Four spinless fermions in a quartic double well, in one dimension

Four spinless fermions (ħ = m = 1) move in the continuum on the whole line, in the potential v(x) = 0.05x⁴ − 0.1x². They have the Gaussian repulsion w(r) = 0.5 exp(−r²). E is the lowest level, and E′ the second level.

Bounds, including those on v, orbital energies and Onsager's cost, are rounded outwards (lower ones down, upper ones up). Tabulated gaps and the percentage recovered come from the printed numbers.

Cutting the line at ±5 with Neumann conditions can only lower E, and v ≥ 28.750 outside. With one, two, three or four particles out there, their repulsion dropped and the rest bounded as below, the energy is at least 2.475 + 28.750 = 31.225, 0.882 + 2 × 28.750 = 58.382, 0.160 + 3 × 28.750 = 86.410 or 4 × 28.750 = 115.000. So a lower bound for |x| < 5 holds on the whole line, up to 31.225.

Inside the cuts, orbitals 1 to 6 have energies of at least 0.160, 0.674, 1.452, 2.357, 3.367, 4.465. Dropping w gives E ≥ 0.160 + 0.674 + 1.452 + 2.357 = 4.643.

Onsager: w is positive definite, so the four particles with countercharges 0.9, 1, 1 and 0.9 at −2, −0.75, 0.75 and 2 have energy ≥ 0, self-terms included. In place of their repulsion, v gains 0.9w(|x + 2|) + w(|x + 0.75|) + w(|x − 0.75|) + 0.9w(|x − 2|), at a cost of ½(4 + 0.9² + 1² + 1² + 0.9²)w(0) + 1.8w(1.25) + w(1.5) + 1.8w(2.75) + 0.81w(4) ≤ 2.147. The new levels inside the cuts give E ≥ 0.780 + 1.283 + 2.002 + 2.867 − 2.147 = 4.785, recovering 34% of w's effect (about 0.421).

A preliminary trial state gives E ≤ 5.07. Bazley's inequality w ≥ P[P(w + c)⁻¹P]⁻¹P − c holds for any projection P and shift c > 0. If P keeps the orbital products with energy under the cutoff 5.07 + 6c, all others stay at or above 5.07, and a finite matrix gives the bound. Projected singly, the pairs in the orbitals (1,2,3,4), even or odd under exchange, would trade means for harmonic means:
pair | number | ⟨w⟩ | 1/⟨1/(w + 0.2)⟩ − 0.2
(1,2) odd | 1 | 0.158 − 0.108 ≈ 0.050 | 0.032
(1,3) odd | 1 | 0.144 − 0.070 ≈ 0.074 | 0.048
(1,4) odd | 1 | 0.128 − 0.042 ≈ 0.086 | 0.056
(2,3) odd | 1 | 0.145 − 0.074 ≈ 0.071 | 0.041
(2,4) odd | 1 | 0.134 − 0.053 ≈ 0.081 | 0.047
(3,4) odd | 1 | 0.134 − 0.065 ≈ 0.069 | 0.035
First order is about 4.643 + 0.050 + 0.074 + 0.086 + 0.071 + 0.081 + 0.069 ≈ 5.074. The cutoff 6.27 keeps two states and gives 4.945. The best trial state's main configurations in the first eight orbitals have these uncertified weights.
orbitals | energy | in that matrix's lowest state | in the best trial state
(1,2,3,4) | 0.160 + 0.674 + 1.452 + 2.357 = 4.643 | 1.0000 | 0.9953
(1,2,4,5) | 0.160 + 0.674 + 2.357 + 3.367 = 6.558 | left out | 0.0030
(1,2,3,6) | 0.160 + 0.674 + 1.452 + 4.465 = 6.751 | left out | 0.0012
all others | – | under 0.0005 | 0.0005

Rayleigh–Ritz with walls at ±5 gives upper bounds, and gaps are relative to w's effect, 0.421.
c | cutoff | Neumann states | lower | upper | gap | time
0.2 | 6.27 | 2 | 4.94 | 5.08 | 33% | 30 ms
0.5 | 8.07 | 8 | 5.024 | 5.067 | 10% | 40 ms
1 | 11.07 | 25 | 5.0574 | 5.0649 | 1.8% | 40 ms
2 | 17.07 | 120 | 5.06359 | 5.06416 | 0.14% | 60 ms
3 | 23.07 | 338 | 5.064030 | 5.064073 | 0.010% | 0.12 s
5 | 35.07 | 1349 | 5.0640629 | 5.0640668 | 0.00093% | 1.8 s
At the fixed cutoff 23.07, c = 0.15 gives 5.063560, c = 1.5 gives 5.063993, c = 3 gives 5.064030 and c = 3.3 gives only the omitted states' 23.07 − 6 × 3.3 = 3.27. Altogether 5.0640629 ≤ E ≤ 5.0640668. Even without w, the enclosures of the orbital energies would leave a gap of 3.4×10⁻⁶.

The same method encloses the other states.
state | bound without w (inside the cuts) | main orbitals and weight | lower | upper | minus E
second level | 5.653 | (1,2,3,5), over 99% | 6.0959743 | 6.0959784 | [1.0319075, 1.0319155]
third level | 6.558 | (1,2,4,5), 99% | 7.010501 | 7.010567 | [1.9464342, 1.9465041]

Other repulsions give:
w | E | E′ − E
0.05 exp(−r²) | [4.68789, 4.68791] | [1.01266, 1.01270]
0.125 exp(−r²) | [4.75182, 4.75184] | [1.01593, 1.01597]
0.25 exp(−r²) | [4.85725, 4.85727] | [1.02132, 1.02137]
0.75 exp(−r²) | [5.26558, 5.26566] | [1.04211, 1.04229]